The monomer–dimer gas on a two-dimensional net with coordination 4 and 6

The infinite net has sites A, B and C in each cell (r₁,r₂). The bonds are A–A(0,1), A–B, A–B(−1,0), A–C, A–C(0,−1), B–C, B–C(1,0), C–C(0,1) and their translates, where a bare letter means cell 0. Dimers cover bonds, no two sharing a site, with activity z = 1. Bound the pressure p = lim (ln Z)/N per site.

Bounds are rounded outwards (lower ones down, upper ones up). Gaps and percentages come from the printed numbers.

By Heilmann–Lieb the matching polynomial's roots are real, with squares x ≤ 4(6 − 1) = 20. So p is the mean of g(x) = ½ ln(1 + x), whose derivatives alternate in sign. By Godsil, ⟨xᵏ⟩ counts closed walks of length 2k on the tree of self-avoiding paths.

From A or C, the paths of 1, 2, … steps number 6, 26, 104, 410, 1618, and the closed walks of 2, 4, … steps 6, 6² + 4×5 + 2×3 = 62, 6³ + 2×6×26 + 4×5² + 2×3² + 104 = 750, then 9776 and 133104.
From B, the paths of 1, 2, … steps number 4, 20, 88, 340, 1332, and the closed walks of 2, 4, … steps 4, 4² + 4×5 = 36, 4³ + 2×4×20 + 4×5² + 88 = 412, then 5240 and 70548.
With four rings of 3 bonds per cell, the mean first departs from that on the tree of all non-reversing paths at k = 3: 1936/3 − 6×4/3 = 1912/3.

For k = 0, 1, …, the moments mₖ = ⟨xᵏ⟩ begin 1, 16/3, 160/3, 1912/3, 8264, 112252, 4713784/3, 67390556/3. The means of (20 − x)xᵏ begin 44/3, 160/3, 1288/3, 13448/3, 53028, 2021336/3.

A Gauss, Radau or Lobatto rule replaces the spectrum by a few weighted nodes with the same moments up to order K, fixing none, one or both ends of x's range as nodes. The others are the roots of a polynomial that is orthogonal under the weight which vanishes at those ends. The rule integrates a Hermite interpolant of g, whose remainder has one sign, so rules with a node at 0 give lower bounds and the others upper bounds.
K = 1: Lobatto gives (11/15) g(0) + (4/15) g(20), so p ≥ 0.405.
   Gauss gives g(16/3), so p ≤ 0.923.
K = 2: Radau gives (7/15) g(0) + (8/15) g(10), so p ≥ 0.639.
   Radau gives (121/135) g(40/11) + (14/135) g(20) ≈ 0.6874 + 0.1579, so p ≤ 0.846.
K = 3: Lobatto gives (971/2415) g(0) + 0.5544 g(161/20) + (52/1195) g(20) ≈ 0 + 0.6106 + 0.0662, so p ≥ 0.676.
   Gauss, from the roots of 28x² − 397x + 624, gives 0.66600 g(1.8004) + 0.33400 g(12.378) ≈ 0.34291 + 0.43313, so p ≤ 0.777.
K = 4: Radau, from the roots of 78x² − 1418x + 4859, gives 0.2997 g(0) + 0.4646 g(4.581) + 0.2357 g(13.60) ≈ 0 + 0.399 + 0.316, so p ≥ 0.715.
   Radau, from the roots of 971x² − 12051x + 15398, gives 0.6086 g(1.446) + 0.37350 g(10.965) + 0.01789 g(20) ≈ 0.2722 + 0.4635 + 0.0272, so p ≤ 0.763.
K = 5: Lobatto, from the roots of 15398x² − 254138x + 751609, gives 0.2714 g(0) + 0.44771 g(3.860) + 0.27351 g(12.64) + 0.0073361 g(20) ≈ 0 + 0.354 + 0.357 + 0.011, so p ≥ 0.722.
   Gauss, from the roots of 8738x³ − 194958x² + 1056259x − 804640, gives 0.49044 g(0.9077) + 0.33291 g(7.086) + 0.17665 g(14.318) ≈ 0.1584 + 0.3479 + 0.2410, so p ≤ 0.748.
K = 6: Radau, from the roots of 50290x³ − 1327434x² + 9812959x − 17425582, gives 0.22007 g(0) + 0.38845 g(2.600) + 0.25378 g(9.016) + 0.13770 g(14.78) ≈ 0 + 0.249 + 0.292 + 0.190, so p ≥ 0.731.
   Radau, from the roots of 6120670x³ − 126334138x² + 612943493x − 401439984, gives 0.4555 g(0.7737) + 0.3321 g(6.205) + 0.2094 g(13.66) + 0.002982 g(20) ≈ 0.131 + 0.328 + 0.281 + 0.005, so p ≤ 0.745.

Gaps are relative to the last row's midpoint, p ≈ 0.737, and K = 9 is skipped.
K | p ≥ | p ≤ | gap/p
6 | 0.731 | 0.745 | 1.9%
7 | 0.7329 | 0.7400 | 0.96%
8 | 0.7352 | 0.7391 | 0.53%
10 | 0.7364 | 0.7377 | 0.18%
11 | 0.73658 | 0.73725 | 0.091%
These rules and 11 exact moments took 0.7 s. The Mayer series begins 8/3 − 40/3 + 956/9 − 1033 ≈ −937.4, with growing terms. At K = 8, knowing only x ≤ 40 gives p ≤ 0.7396, and having no ceiling p ≤ 0.7400, which multiply the gap by 1.1 and 1.2.

The covered share of the sites is ρ = ⟨zx/(1 + zx)⟩. Its derivatives in x alternate too, and the rules without the top node are Padé approximants. These are the first few.
ρ ≤ 16z/(3 + 16z) ≤ 0.8422
ρ ≥ 16z/(3 + 30z) ≥ 0.4848
ρ ≤ (448z + 1872z²)/(84 + 1191z + 1872z²) ≤ 0.7373
ρ ≥ (1248z + 10208z²)/(234 + 4254z + 14577z²) ≥ 0.6008
ρ ≤ (139808z + 1721248z² + 2413920z³)/(26214 + 584874z + 3168777z² + 2413920z³) ≤ 0.6903
K = 11 gives 0.6568 ≤ ρ ≤ 0.6608. The Bethe approximation, which ignores rings, gives p ≈ 0.7389, and that lies 0.22% of p above the upper bound.